Ground-state bootstrap of two coupled Kerr oscillators with two-photon driving

Bosonic modes a and b have, with no cut-off on the number of quanta,
  H = a†²a² + (a†² + a²) + b†²b² + (b†² + b²) + 2(a†b + b†a).
Bound its lowest eigenvalue E₀ on both sides.

Bounds, including derived ones, are rounded outwards (lower ones down, upper ones up). Widths and growth factors come from the printed numbers, and keep two significant digits.

Means are taken in a ground state, averaged over (a, b) → (−a, −b), (a, b) → (b, a) and complex conjugation, so they are real. The equations of motion are
  [a, H] = 2a†a² + 2a† + 2b
  [b, H] = 2b†b² + 2a + 2b†
Stationarity, ⟨[O, H]⟩ = 0, gives
  O = a²: 4⟨a†a³⟩ + 2⟨a²⟩ + 4⟨a†a⟩ + 4⟨ab⟩ + 2 = 0
  O = ab: 2⟨a†a²b⟩ + 2⟨b†ab²⟩ + 2⟨a²⟩ + 4⟨b†a⟩ + 2⟨b²⟩ = 0
  O = b²: 4⟨b†b³⟩ + 4⟨ab⟩ + 2⟨b²⟩ + 4⟨b†b⟩ + 2 = 0
No operator lowers the ground energy, so ⟨O†[H, O]⟩ ≥ 0:
  O = a: −2⟨a†²a²⟩ − 2⟨a²⟩ − 2⟨b†a⟩ ≥ 0
  O = a†: 2⟨a†²a²⟩ + 2⟨a²⟩ + 4⟨a†a⟩ + 2⟨b†a⟩ ≥ 0
  O = a†a: −4⟨a²⟩ − 2⟨b†a⟩ ≥ 0
  O = a†b: 2⟨a†²b†a²b⟩ − 2⟨a†b†²ab²⟩ − 2⟨a†b†a²⟩ + 2⟨b†a²b⟩ − 2⟨a†ab²⟩ + 4⟨a†b†ab⟩ + 2⟨b†²ab⟩ − 2⟨b†²b²⟩ − 2⟨b†a⟩ − 2⟨b²⟩ ≥ 0

By themselves, squares O†O with O above degree 2 add nothing, since their leading terms can't cancel. They count in the rows that impose both ⟨O†O⟩ ≥ 0 and ⟨O†[H, O]⟩ ≥ 0. The table has the least and greatest ⟨H⟩ that the constraints allow, for all O up to a degree, from exactly checked semidefinite duals. The width between them is relative to 0.330, the best upper bound's gain over the best coherent state, whose energy is about −8.

constraints | free moments | lower | upper | width | seconds
squares only | 15 | −8.460 | none | — | 0.05
both, degree 2 | 21 | −8.456 | −2.341 | 19 | 0.1
both, degree 3 | 44 | −8.360 | −7.632 | 2.2 | 0.4
both, degree 4 | 78 | −8.3298894 | −8.3265 | 0.010 | 2
both, degree 5 | 125 | −8.329880717 | −8.32946 | 0.0013 | 14

A trial state with 30 oscillator states a mode gives E₀ ≤ −8.329880716. With constraints left out at degree 4, each bound's distance from the opposite end of the best interval, [−8.329880717, −8.329880716], grows by the factor in brackets:

restriction | lower | upper
O above degree 2 only annihilates | −8.384 (×6200) | −7.018 (×390)
O above degree 2 has at most one creation operator | −8.3313 (×160) | −8.258 (×21)
no O above degree 2 mixes modes | −8.3381 (×950) | −7.933 (×120)
⟨O†[H, O]⟩ ≥ 0 only to degree 3, stationarity kept | −8.3298899 (×1.1) | −8.3262 (×1.1)
⟨O†O⟩ only to degree 3 | −8.3343 (×510) | −8.285 (×13)

With ⟨H⟩ at most the trial state's energy, the constraints bound other means, beside uncertified values.

mean of | certified at degree 4 | an optimum with squares only
a†a | [2.13715, 2.13723] | 2.15
a†²a² | [3.96521, 3.96535] | 3.90
a†² + a² | [−3.88981, −3.88974] | −3.86
a†b + b†a | [−4.24051, −4.24037] | −4.27
a†b† + ab | [4.10805, 4.10813] | 4.08
a†b†ab | [4.41811, 4.41828] | 4.38

The best coherent state, rounded to a = −1.4i and b = 1.4i, gives E₀ ≤ −7.996. The ratio ⟨a†²a²⟩/⟨a†a⟩² is in [0.8680, 0.8682], so the number distribution is narrower than Poisson's. The covariance of a†a and b†b is negative, in [−0.14965, −0.14913].